Density-matrix bounds for H₂CSeH as it twists about C–Se, (7e, 6o)

The model geometry is planar Cs, with these bond lengths in Å: C–Se 1.85; C–H1 1.08; C–H2 1.08; Se–H3 1.47. Angles: H1–C–Se 122°, H2–C–Se 117°, H3–Se–C 96°. Dihedral: H1–C–Se–H3 0°. From there the two halves turn rigidly about C–Se, until the dihedral H1–C–Se–H3 is θ = 0°, 20°, 40°, 55°, 70°, 80° and 90°. At each point H is the Coulomb Hamiltonian of 7 electrons in the 6 natural orbitals of a doublet CASSCF/cc-pVDZ solution, with 18 inner orbitals kept full. This finite model is defined by its integrals in double precision, and its lower bounds say nothing about the continuum.

Orbitals at 0° (main atomic weights):
1: Se 4pπ
2: σ(C–H1); H1 1s 42%, C 2p 36%
3: σ(C–Se); Se 4p 51%, C 2p 36%
4: C 2pπ
5: σ*(C–Se); Se 4p 41%, C 2p 23%, C 2s 22%
6: σ*(C–H1); H1 1s 51%, C 2p 32%

E(θ) is H's lowest doublet eigenvalue, in millihartree (mEh) from −2439.368 hartree. The correlation energy will mean its depth below Φ, the high-spin determinant of these orbitals with most weight in that state. How do the lower bounds hold up along this path, and what do they prove about its shape?

Energy bounds are rounded outwards (lower ones down, upper ones up). The gaps and percentages that follow come from the printed numbers.

⟨H⟩ is linear in the one- and two-electron density matrices (the moments), so its minimum under conditions that every state obeys is a lower bound, here certified in interval arithmetic. The minimizing moments are called the optimum. With annihilators a, occupations n = a†a and their total N, ⟨B†B⟩ ≥ 0 for any linear combination B of monomials aa (D), a†a† (Q) or a†a (G). For aaa (T1) or a†aa (T2), the three-electron terms cancel in ⟨B†B + BB†⟩ ≥ 0. With S_z = S = 1/2, the sum rules are ⟨X(N↑ − 4)⟩ = ⟨X(N↓ − 3)⟩ = ⟨XS₊⟩ = 0 for X = 1 or a†a.

Full CI gives the trial state Ψ, which is numerically exact, so the gaps below are the lower bounds' own slack.
θ | natural occupations | weight of Φ | correlation energy | E ≤
0° | 1.99 1.98 1.97 1.01 0.03 0.02 | 0.97 | 42.8 | −42.377
20° | 1.99 1.98 1.97 1.01 0.03 0.02 | 0.97 | 42.5 | −41.847
40° | 1.99 1.98 1.97 1.01 0.03 0.02 | 0.97 | 41.6 | −40.148
55° | 2.00 1.98 1.97 1.00 0.03 0.02 | 0.97 | 40.5 | −38.200
70° | 2.00 1.98 1.97 1.00 0.03 0.02 | 0.97 | 39.4 | −36.197
80° | 2.00 1.98 1.97 1.00 0.03 0.02 | 0.97 | 38.9 | −35.239
90° | 2.00 1.98 1.97 1.00 0.03 0.02 | 0.97 | 38.7 | −34.892

Lower bounds, with each gap as a share of the correlation energy:
θ | DQ | DQG | DQG+T1 | DQG+T1+T2
0° | −133.9 (214%) | −44.365 (4.6%) | −42.811 (1.0%) | −42.418 (0.096%)
20° | −132.5 (213%) | −43.797 (4.6%) | −42.270 (1.0%) | −41.887 (0.094%)
40° | −128.0 (211%) | −41.983 (4.4%) | −40.537 (0.94%) | −40.185 (0.089%)
55° | −121.9 (207%) | −39.892 (4.2%) | −38.546 (0.85%) | −38.234 (0.084%)
70° | −113.3 (196%) | −37.693 (3.8%) | −36.487 (0.74%) | −36.226 (0.074%)
80° | −106.7 (184%) | −36.601 (3.5%) | −35.498 (0.67%) | −35.265 (0.067%)
90° | −102.8 (175%) | −36.205 (3.4%) | −35.142 (0.65%) | −34.916 (0.062%)
mean seconds | 1 | 1.6 | 2.7 | 16

Next is the DQG optimum, uncertified. An eigenvalue is the least value of a condition's mean square over B with coefficients of norm 1 (– if above −10⁻⁵).
θ | DQG gap | largest difference from Ψ's occupations | T1 eigenvalue | T2 eigenvalue | gap closed by T1
0° | 1.988 | 0.0026 | −0.0021 | −0.0033 | 78%
20° | 1.950 | 0.0025 | −0.0020 | −0.0033 | 78%
40° | 1.835 | 0.0022 | −0.0020 | −0.0032 | 79%
55° | 1.692 | 0.0018 | −0.0019 | −0.0031 | 80%
70° | 1.496 | 0.0015 | −0.0018 | −0.0029 | 81%
80° | 1.362 | 0.0015 | −0.0017 | −0.0027 | 81%
90° | 1.313 | 0.0015 | −0.0016 | −0.0027 | 81%

At 0°, where the DQG gap is largest in mEh, Ψ has the leading weights |222100⟩ 0.969, |220120⟩ 0.0086, |121210⟩ 0.0057 (digits are occupations of that point's natural orbitals, in order). The DQG optimum violates T1, for example on orbitals 1 [Se 4pπ], 2 [σ(C–H1)], 3 [σ(C–Se)] and 4 [C 2pπ]. Take B₁ = a₄↓a₂↓a₁↓ and B₂ = a₄↓a₃↓a₁↓ (braces are anticommutators).
rounded mean of | Ψ | DQG
{B₁†, B₁} = n₁↓n₂↓n₄↓ + (1−n₁↓)(1−n₂↓)(1−n₄↓) = 1 − n₁↓ − n₂↓ − n₄↓ + n₁↓n₂↓ + n₁↓n₄↓ + n₂↓n₄↓ | 0.0016 | 0.0005
{B₂†, B₂} = n₁↓n₃↓n₄↓ + (1−n₁↓)(1−n₃↓)(1−n₄↓) | 0.0016 | 0.0000
{B₁†, B₂} = [n₁↓n₄↓ − (1−n₁↓)(1−n₄↓)]a†₂↓a₃↓ = −(1 − n₁↓ − n₄↓)a†₂↓a₃↓ | 0.0009 | 0.0013
In the last column B₂ has a mean square of about zero, which by Cauchy–Schwarz leaves no room for such a cross term. For B = B₁ − B₂, ⟨B†B + BB†⟩ = 0.0005 + 0.0000 − 2×0.0013 = −0.0021, against 0.0014 in Ψ. Alone, this 2×2 block gives E ≥ −44.328, closing 1.9% of the gap.

That optimum also violates T2, for example on orbitals 1 [Se 4pπ], 3 [σ(C–Se)], 4 [C 2pπ], 5 [σ*(C–Se)] and 6 [σ*(C–H1)]. Take B₁ = a†₁↓a₆↑a₃↑ and B₂ = a†₄↓a₆↑a₅↑.
rounded mean of | Ψ | DQG
{B₁†, B₁} = (1−n₁↓)n₃↑n₆↑ + n₁↓(1−n₃↑)(1−n₆↑) = n₁↓ − n₁↓n₃↑ − n₁↓n₆↑ + n₃↑n₆↑ | 0.0101 | 0.0116
{B₂†, B₂} = (1−n₄↓)n₅↑n₆↑ + n₄↓(1−n₅↑)(1−n₆↑) | 0.0030 | 0.0020
{B₁†, B₂} = [n₆↑ + (1−n₆↑)]a†₃↑a†₄↓a₅↑a₁↓ = a†₃↑a†₄↓a₅↑a₁↓ | 0.0053 | 0.0058
In the last column the cross term's size exceeds the Cauchy–Schwarz limit √(0.0116×0.0020) = 0.0048. For B = B₁ − 2B₂, ⟨B†B + BB†⟩ = 0.0116 + 4×0.0020 − 4×0.0058 = −0.0036, against 0.0009 in Ψ. Alone, this 2×2 block gives E ≥ −44.357, closing 0.4% of the gap.

At 90°, Ψ has the leading weights |222100⟩ 0.973, |220120⟩ 0.0086, |202102⟩ 0.0056. The DQG optimum violates T1, for example on orbitals 2 [σ(C–H1)], 3 [σ(C–Se)], 5 [σ*(C–Se)] and 6 [σ*(C–H1)]. Take B₁ = a₆↓a₆↑a₃↓, B₂ = a₆↓a₅↑a₂↓ and B₃ = a₅↓a₅↑a₃↓.
rounded mean of | Ψ | DQG
{B₁†, B₁} = n₃↓n₆↑n₆↓ + (1−n₃↓)(1−n₆↑)(1−n₆↓) = 1 − n₃↓ − n₆↑ − n₆↓ + n₃↓n₆↑ + n₃↓n₆↓ + n₆↑n₆↓ | 0.0177 | 0.0161
{B₂†, B₂} = n₂↓n₅↑n₆↓ + (1−n₂↓)(1−n₅↑)(1−n₆↓) | 0.0026 | 0.0015
{B₃†, B₃} = n₃↓n₅↑n₅↓ + (1−n₃↓)(1−n₅↑)(1−n₅↓) | 0.0011 | 0.0008
{B₁†, B₂} = [n₆↓ + (1−n₆↓)]a†₃↓a†₆↑a₅↑a₂↓ = a†₃↓a†₆↑a₅↑a₂↓ | −0.0022 | −0.0028
{B₁†, B₃} = [n₃↓ + (1−n₃↓)]a†₆↑a†₆↓a₅↓a₅↑ = a†₆↑a†₆↓a₅↓a₅↑ | 0.0024 | 0.0035
{B₂†, B₃} = [n₅↑ + (1−n₅↑)]a†₂↓a†₆↓a₅↓a₃↓ = a†₂↓a†₆↓a₅↓a₃↓ | 0.0006 | 0.0007
For B = B₁ + 2B₂ − 3B₃, the last column gives ⟨B†B + BB†⟩ = 0.0161 + 4×0.0015 + 9×0.0008 − 4×0.0028 − 6×0.0035 − 12×0.0007 = −0.0113, against 0.0076 in Ψ. Alone, this 3×3 block, the better of two tried, gives E ≥ −36.128, closing 5.9% of the gap.

One point's lower bound and another's upper bound enclose E(90°) − E(0°), which the trial energies put at 7.485.
conditions | at least | at most | width over that
DQG | −36.205 − (−42.377) = 6.172 | −34.892 − (−44.365) = 9.473 | 44%
DQG+T1 | −35.142 − (−42.377) = 7.235 | −34.892 − (−42.811) = 7.919 | 9.1%
DQG+T1+T2 | −34.916 − (−42.377) = 7.461 | −34.892 − (−42.418) = 7.526 | 0.87%
DQG+T1 proves that 0° is the lowest of these points in this orbital space, whereas DQG cannot rule out 20°.